Three different atoms in a one-dimensional trap

Atoms A, B and C of masses 3, 4 and 1 move on a continuous line, each in a harmonic trap with ħ = ω = 1. Pairs repel by gδ(x − x′), with g(AB) = 5, g(AC) = 10 and g(BC) = 10. E is the second level of even parity of the internal motion, without the centre of mass's ½.

Bounds are rounded outwards (lower ones down, upper ones up). Gaps come from the printed numbers.

In mass-scaled coordinates this is a plane oscillator, where a pair of reduced mass μ makes a δ line of strength γ = g√μ: 5√(12/7) = 6.5465 for AB, 10√(3/4) = 8.6603 for AC and 10√(4/5) = 8.9443 for BC. Each ordering fills a wedge of angle φ, with cos²φ = (12/7) × (3/4)/3² = 1/7 (67.792°) for BAC, cos²φ = (12/7) × (4/5)/4² = 3/35 (72.976°) for ABC and cos²φ = (3/4) × (4/5)/1² = 3/5 (39.232°) for ACB. Free levels are 1, 3, 3, 3, 5, 5, 5, 5, …, and hard cores on all three pairs give 1 + 180°/67.792° in BAC, so 3 ≤ E ≤ 3.656.

In the free states with (2, 0), (1, 1) and (0, 2) quanta along and across AB, √π V = 6.5465 × [[1, 0, 0], [0, 0, 0], [0, 0, 1/2]] + 8.6603 × [[19/49, −0.1414, 9/49], [−0.1414, 18/49, 0.3888], [9/49, 0.3888, 73/98]] + 8.9443 × [[0.4253, 0.1470, 0.1176], [0.1470, 0.2351, −0.3450], [0.1176, −0.3450, 0.8396]] ≈ [[13.709, 0.090, 2.643], [0.090, 5.284, 0.281], [2.643, 0.281, 17.234]], with eigenvalues 5.277, 12.295 and 18.655, so first order estimates 3 + 5.277/√π = 5.977, beyond even the hard-core value.

Weinstein weakens each line by letting it act on only n Hermite modes. With G their free resolvent, each negative eigenvalue of 1/γ + G(ε) is a level lifted above ε. Take ε = 3.27 and the mode exp(−x²/2), which leaves 2.77 for the motion across. On one line G = Γ(−1.135)/2Γ(−0.635) = −0.9338. Between lines √π G = Σⱼ C(2j, j) 4⁻ʲ cos²ʲφ/(2j + 1 − ε):
AB and AC: −1/2.27 − (1/14)/0.27 + (3/392)/1.73 + (5/5488)/3.73 + 0.000114/5.73 + …, so the whole series gives G = −0.3952
AB and BC: −1/2.27 − (3/70)/0.27 + (27/9800)/1.73 + 0.000197/3.73 + 1.48×10⁻⁵/5.73 + …, so G = −0.3372
AC and BC: −1/2.27 − (3/10)/0.27 + (27/200)/1.73 + (27/400)/3.73 + (567/16000)/5.73 + …, so G = −0.8151.
On AB, AC and BC, 1/γ + G = [[0.1528 − 0.9338, −0.3952, −0.3372], [−0.3952, 0.1155 − 0.9338, −0.8151], [−0.3372, −0.8151, 0.1118 − 0.9338]], with eigenvalues −1.88, −0.540 and −0.0022. Of four free levels under 3.27, one can stay, so E ≥ 3.27. At 3.32, [[−0.608, −0.366, −0.318], [−0.366, −0.645, −0.710], [−0.318, −0.710, −0.649]] lifts two of four, too few.

Rayleigh–Ritz with polynomials in each wedge's polar coordinates gives upper bounds. Gaps are relative to the shift from 3, about 0.509.
n | trial functions | lower | upper | gap | time
1 | hard cores | 3.27 | 3.66 | 77% | 70 ms
2 | 19 | 3.504 | 3.544 | 7.9% | 80 ms
4 | 61 | 3.50845 | 3.50876 | 0.061% | 90 ms
8 | 127 | 3.508674 | 3.508714 | 0.0079% | 0.15 s
16 | 271 | 3.5087047 | 3.5087130 | 0.0016% | 0.48 s
32 | 433 | 3.5087107 | 3.5087129 | 0.00043% | 1.2 s
So 3.5087107 ≤ E ≤ 3.5087129. Eight modes give 3.479 without AB (whose trial ⟨V⟩ is 0.022), 3.306 without AC (whose trial ⟨V⟩ is 0.064) and 3.464 without BC (whose trial ⟨V⟩ is 0.011).

The same methods enclose the other low levels of this symmetry.
level | free | bounds (lower at n = 8) | all cores hard
lowest | 1 | [3.22160, 3.22225] | 1 + 180°/72.976° ≈ 3.467 in ABC
third | 3 | [5.1347, 5.1362] | 3 + 180°/72.976° ≈ 5.467 in ABC
fourth | 3 | [5.1875, 5.1888] | 1 + 180°/39.232° ≈ 5.588 in ACB
fifth | 5 | [5.48876, 5.48889] | 3 + 180°/67.792° ≈ 5.655 in BAC
sixth | 5 | [5.714150, 5.714160] | 1 + 360°/72.976° ≈ 5.933 in ABC

Scaling all couplings:
g(AB), g(AC), g(BC) | lower at n = 16 | upper
0.5, 1, 1 | 3.2027307 | 3.2027310
2.5, 5, 5 | 3.4324576 | 3.4324620
10, 20, 20 | 3.5665384 | 3.5665484
50, 100, 100 | 3.6342495 | 3.6342560